Free energy of the spin-½ XY ferromagnet in a field on the square lattice at T = 3

The infinite square lattice has a site at each integer (x,y). Bonds join sites that differ by (1,0) or (0,1). Each site has Pauli matrices X, Y, Z, and H is the sum of −XᵢXⱼ − YᵢYⱼ over bonds and −3 Zᵢ over sites. Bound f = −T ln tr e^(−H/T) per site.

Bounds are rounded outwards (lower ones down, upper ones up). Gaps and their scale Δ come from the printed numbers, and Δ is rounded up.

Cover the lattice with copies of a tile of N sites. The product of their Gibbs states gives Nf ≤ −T ln tr e^(−H_tile/T) + ⟨cut bonds⟩ (Gibbs–Bogoliubov). For a lower bound, put bonds related by H's symmetries in one class, and divide each coupling in the tile by the share of its class that the tiles keep. H is then the mean of that tiling's symmetric images, and as f is concave in H, Nf is at least the scaled tile's free energy.

The tile 1 = (0,0), 2 = (0,1), repeated by (1,0) and (0,2), has these levels, with Sᶻ = ΣZᵢ/2.
Sᶻ = 0: on ↑↓, ↓↑, [0, −2; −2, 0] gives −2, 2
Sᶻ = ±1: 0
These are without the field, which adds −6 Sᶻ.
The trace is e^(2) + e^(2/3) + e^(−2/3) + e^(−2) ≈ 9.986, and the cut bonds average zero, so f ≤ −3.4517. Scaling 1–2 by 4 makes the trace e^(8/3) + e^(2) + e^(−2) + e^(−8/3) ≈ 21.9858, so f ≥ −4.6356.

The tile 1 = (0,−1), 2 = (0,0), 3 = (0,1), repeated by (1,0) and (0,3), has these levels.
Sᶻ = ±1/2: on ↑↑↓, ↑↓↑, ↓↑↑, [0, −2, 0; −2, 0, −2; 0, −2, 0] gives −2√2, 0, 2√2
Sᶻ = ±3/2: 0
These are without the field, which adds −6 Sᶻ.
The trace is e^(3) + e^(1.94) + e^(1) + e^(0.06) + e^(−0.06) + … ≈ 32.3464, so f ≤ −3.4765. Scaling 1–2, 2–3 by 3 makes the trace e^(3.828) + e^(3) + e^(1.83) + e^(1) + e^(−1) + … ≈ 75.618, so f ≥ −4.3257.

The tile 1 = (0,−1), 2 = (1,−1), 3 = (0,0), 4 = (1,0), repeated by (2,0) and (0,2), has these levels.
Sᶻ = 0: on ↑↑↓↓, ↑↓↑↓, ↑↓↓↑, ↓↑↑↓, ↓↑↓↑, ↓↓↑↑, [0, 0, −2, −2, 0, 0; 0, 0, −2, −2, 0, 0; −2, −2, 0, 0, −2, −2; −2, −2, 0, 0, −2, −2; 0, 0, −2, −2, 0, 0; 0, 0, −2, −2, 0, 0] gives −4√2, 0 (×4), 4√2
Sᶻ = ±1: on ↑↑↑↓, ↑↑↓↑, ↑↓↑↑, ↓↑↑↑, [0, −2, −2, 0; −2, 0, 0, −2; −2, 0, 0, −2; 0, −2, −2, 0] gives −4, 0 (×2), 4
Sᶻ = ±2: 0
These are without the field, which adds −6 Sᶻ.
The trace is e^(4) + e^(10/3) + 2e^(2) + e^(1.89) + e^(2/3) + … ≈ 110.94, so f ≤ −3.5317. Scaling 1–2, 1–3, 2–4, 3–4 by 2 makes the trace e^(14/3) + e^(4) + e^(3.77) + 2e^(2) + e^(2/3) + … ≈ 225.935, so f ≥ −4.0652.

These are the bounds from the most compact tiles found, with times that leave out that search.
N | bonds kept | f ≥ | f ≤ | time
2 | 1 of 4 | −4.6356 | −3.4517 | 0.01 s
3 | 2 of 6 | −4.3257 | −3.4765 | <0.01 s
4 | 4 of 8 | −4.0652 | −3.5317 | 0.01 s
6 | 7 of 12 | −3.9642 | −3.5594 | 0.02 s
8 | 10 of 16 | −3.9221 | −3.5733 | 0.04 s
9 | 12 of 18 | −3.8894 | −3.5882 | 0.06 s
11 | 15 of 22 | −3.8761 | −3.5932 | 0.5 s
12 | 17 of 24 | −3.8572 | −3.6025 | 3 s

Now order the sites by y, then x. Give each a shield, a few earlier sites, and let h be its bonds to earlier sites plus its field. By strong subadditivity, f is at least the mean over sites of ⟨h⟩ − T[S(site and shield) − S(shield)]. Each term alone is at least −T ln λmax(R), where R is e^(−h/T) traced over the site.
(0,0) has the earlier neighbours (−1,0), (0,−1), and R has eigenvalues 3.086, 3.475, 3.817, 4.206. Its shield then grows by (1,−1), (2,−1), (3,−1), (−2,0).
So −3 ln(4.206) gives f ≥ −4.31. The Markov entropy decomposition instead minimizes that mean over density matrices that agree wherever their images under H's symmetries overlap, with shields grown to k sites. Its gap to the best tiling's f ≤ −3.6025 is given relative to Δ = 1.65, the most that the best lower bound lets f lie below −T ln 2.
k | unknown averages | f ≥ | gap/Δ | time
2 | 8 | −3.8653 | 16% | 0.1 s
3 | 23 | −3.7564 | 9.3% | 0.1 s
4 | 115 | −3.7359 | 8.1% | 0.4 s
5 | 481 | −3.7346 | 8.0% | 3 s
6 | 1621 | −3.7263 | 7.5% | 39 s

These are some uncertified averages in the density matrices that attain those bounds, with a dash where none of them holds the sites.
average | k = 2 | k = 3 | k = 6
⟨XX⟩ on (0,0), (1,0) | 0.270 | 0.227 | 0.201
⟨Z⟩ on (0,0) | 0.572 | 0.603 | 0.615
⟨XX⟩ on (0,0), (1,−1) | 0.376 | 0.189 | 0.112
⟨XX⟩ on (−1,0), (1,−1) | – | 0.296 | 0.059

For comparison, the high-temperature series −T ln 2 − (13/2)T⁻¹ + (301/12)T⁻³ is no bound. It is set beside the bounds on f here.
T | k = 4 ≥ | tiles ≤ | series
12 | −8.847 | −8.799 | −8.845
6 | −5.151 | −5.066 | −5.126
3 | −3.736 | −3.602 | −3.317
3/2 | −3.354 | −3.167 | 2.059
3/4 | −3.284 | −3.057 | 50.270